Ground state of a quantum graph with one independent loop and eight Dirichlet ends

The wires are AB, AC, BD, BE, CF, DG, EH, GJ, HI, JK, JM, KL, LM, LN, AO, CO, DO, EO, GO, HO, KO, MO of length 1. On each, the Hamiltonian is −d²/dx². At an end marked O, ψ = 0. At the vertices A to N, ψ is continuous and its outgoing slopes add up to zero. Bound the lowest level λ₁.

Bounds are rounded outwards (lower ones down, upper ones up), and the tabulated energies are rounded up. Gaps come from the printed bounds.

The total length is 22, and cutting CF, HI or LN would isolate a part from O, so rearrangement onto an interval with one free end gives λ₁ ≥ π²/1936 ≥ 0.00509.

The torsion function w solves −w″ = 1. Its vertex values, named after the vertices, obey Σ(own − neighbour's)/ℓ = Σℓ/2, summed over a vertex's wires, of lengths ℓ:

6A − 2B − 2C = 3
−2A + 6B − 2D − 2E = 3
−2A + 6C − 2F = 3
−2B + 6D − 2G = 3
−2B + 6E − 2H = 3
−2C + 2F = 1
−2D + 6G − 2J = 3
−2E + 6H − 2I = 3
−2H + 2I = 1
−2G + 6J − 2K − 2M = 3
−2J + 6K − 2L = 3
−2K + 6L − 2M − 2N = 3
−2J − 2L + 6M = 3
−2L + 2N = 1

So (A, B, C, D, E, F, G, H, I, J, K, L, M, N) = (476, 600, 474, 494, 476, 592, 528, 474, 592, 736, 663, 899, 663, 1017)/236.

wire | ℓ | w, with x from the first end | maximum | ∫w | ∫w²
AB | 1 | 119/59 + 121x/118 − x²/2 | 2.542 at B | 2.3630 | 5.6081
AC | 1 | 119/59 + 29x/59 − x²/2 | 2.138 at x = 29/59 | 2.0960 | 4.3948
BD | 1 | 150/59 + 3x/59 − x²/2 | 2.544 at x = 3/59 | 2.4011 | 5.7836
BE | 1 | 150/59 − 3x/118 − x²/2 | 2.542 at B | 2.3630 | 5.6081
CF | 1 | 237/118 + x − x²/2 | 2.508 at F | 2.3418 | 5.5063
DG | 1 | 247/118 + 38x/59 − x²/2 | 2.301 at x = 38/59 | 2.2486 | 5.0593
EH | 1 | 119/59 + 29x/59 − x²/2 | 2.138 at x = 29/59 | 2.0960 | 4.3948
GJ | 1 | 132/59 + 163x/118 − x²/2 | 3.119 at J | 2.7613 | 7.6909
HI | 1 | 237/118 + x − x²/2 | 2.508 at I | 2.3418 | 5.5063
JK | 1 | 184/59 + 45x/236 − x²/2 | 3.137 at x = 45/236 | 3.0473 | 9.2955
JM | 1 | 184/59 + 45x/236 − x²/2 | 3.137 at x = 45/236 | 3.0473 | 9.2955
KL | 1 | 663/236 + 3x/2 − x²/2 | 3.809 at L | 3.3927 | 11.5948
LM | 1 | 899/236 − x/2 − x²/2 | 3.809 at L | 3.3927 | 11.5948
LN | 1 | 899/236 + x − x²/2 | 4.309 at N | 4.1427 | 17.1838
AO | 1 | 119/59 − 179x/118 − x²/2 | 2.017 at A | 1.0918 | 1.5324
CO | 1 | 237/118 − 89x/59 − x²/2 | 2.008 at C | 1.0876 | 1.5204
DO | 1 | 247/118 − 94x/59 − x²/2 | 2.093 at D | 1.1299 | 1.6433
EO | 1 | 119/59 − 179x/118 − x²/2 | 2.017 at E | 1.0918 | 1.5324
GO | 1 | 132/59 − 205x/118 − x²/2 | 2.237 at G | 1.2020 | 1.8633
HO | 1 | 237/118 − 89x/59 − x²/2 | 2.008 at H | 1.0876 | 1.5204
KO | 1 | 663/236 − 545x/236 − x²/2 | 2.809 at K | 1.4880 | 2.8732
MO | 1 | 663/236 − 545x/236 − x²/2 | 2.809 at M | 1.4880 | 2.8732

For a positive function, the least value of −w″/w is a lower bound (Barta), so λ₁ ≥ 1/max w ≥ 0.2320. As a trial state, w gives λ₁ ≤ ∫w/∫w² ≈ 47.702/123.88, at most 0.3851.

Grounding one more vertex (ψ = 0 there) gives a lowest level of at most λ₂. The new torsion function peaks at 4.274 for A, 4.212 for B, 4.296 for C, 41/10 for D, 4.274 for E, 4.303 for F, 15/4 for G, 4.296 for H, 4.303 for I, 11/4 for J, 2.488 for K, 2.491 for L, 2.488 for M and 2.499 for N. With K grounded it has A = 1598/809, B = 3945/1618, C = 1608/809, D = 1508/809, E = 1598/809, F = 4025/1618, G = 1338/809, H = 1608/809, I = 4025/1618, J = 2585/1618, L = 1472/809, M = 1326/809, N = 3753/1618 and peaks at F and at I, so Barta gives λ₂ ≥ 0.401.

With more digits, the energy of w is 47.7020/123.875 ≈ 0.38508, and its variance is 22/123.875 − 0.38508² ≈ 0.02931. Temple's bound is 0.38508 − 0.02931/(0.401 − 0.38508), which leaves nothing. Each further step solves −v″ = w and replaces w by v. The table gives its energy and variance, and Temple's bound both with λ₂ ≥ 0.401 and with λ₂ ≥ 0.518, which an exact count of levels proves.

step | upper | variance | lower, with 0.401 | with 0.518 | smaller gap/upper | time so far
1 | 0.3851 | 0.02931 | no bound | 0.1645 | 57% | <1 ms
2 | 0.35693 | 0.003974 | 0.2667 | 0.3322 | 6.9% | 3 ms
3 | 0.34376 | 0.001843 | 0.3115 | 0.3331 | 3.1% | 6 ms
4 | 0.33777 | 0.00081 | 0.3249 | 0.3332 | 1.4% | 10 ms

With the bound on λ₂ at 1.53 times the last energy, this converges slowly. On a wire of length ℓ, a solution of energy k² is fixed by its end values, which allows an exact count. The number of levels below k² is Σ⌊kℓ/π⌋ plus the number of negative Gaussian pivots of the vertex matrix with diagonal Σ cot kℓ and off-diagonals −1/sin kℓ.

Here every kℓ is below π, so only the pivots count.

k | pivots, A to N | count
0.5773 | 4.61, 3.88, 3.74, 3.71, 3.49, 0.617, 3.62, 3.61, 0.605, 3.67, 3.69, 3.70, 2.05, 0.00020 | 0
0.5774 | 4.61, 3.88, 3.74, 3.71, 3.49, 0.617, 3.62, 3.61, 0.604, 3.67, 3.69, 3.70, 2.05, −0.00043 | 1

The count alone gives 0.33327 ≤ λ₁ ≤ 0.33340.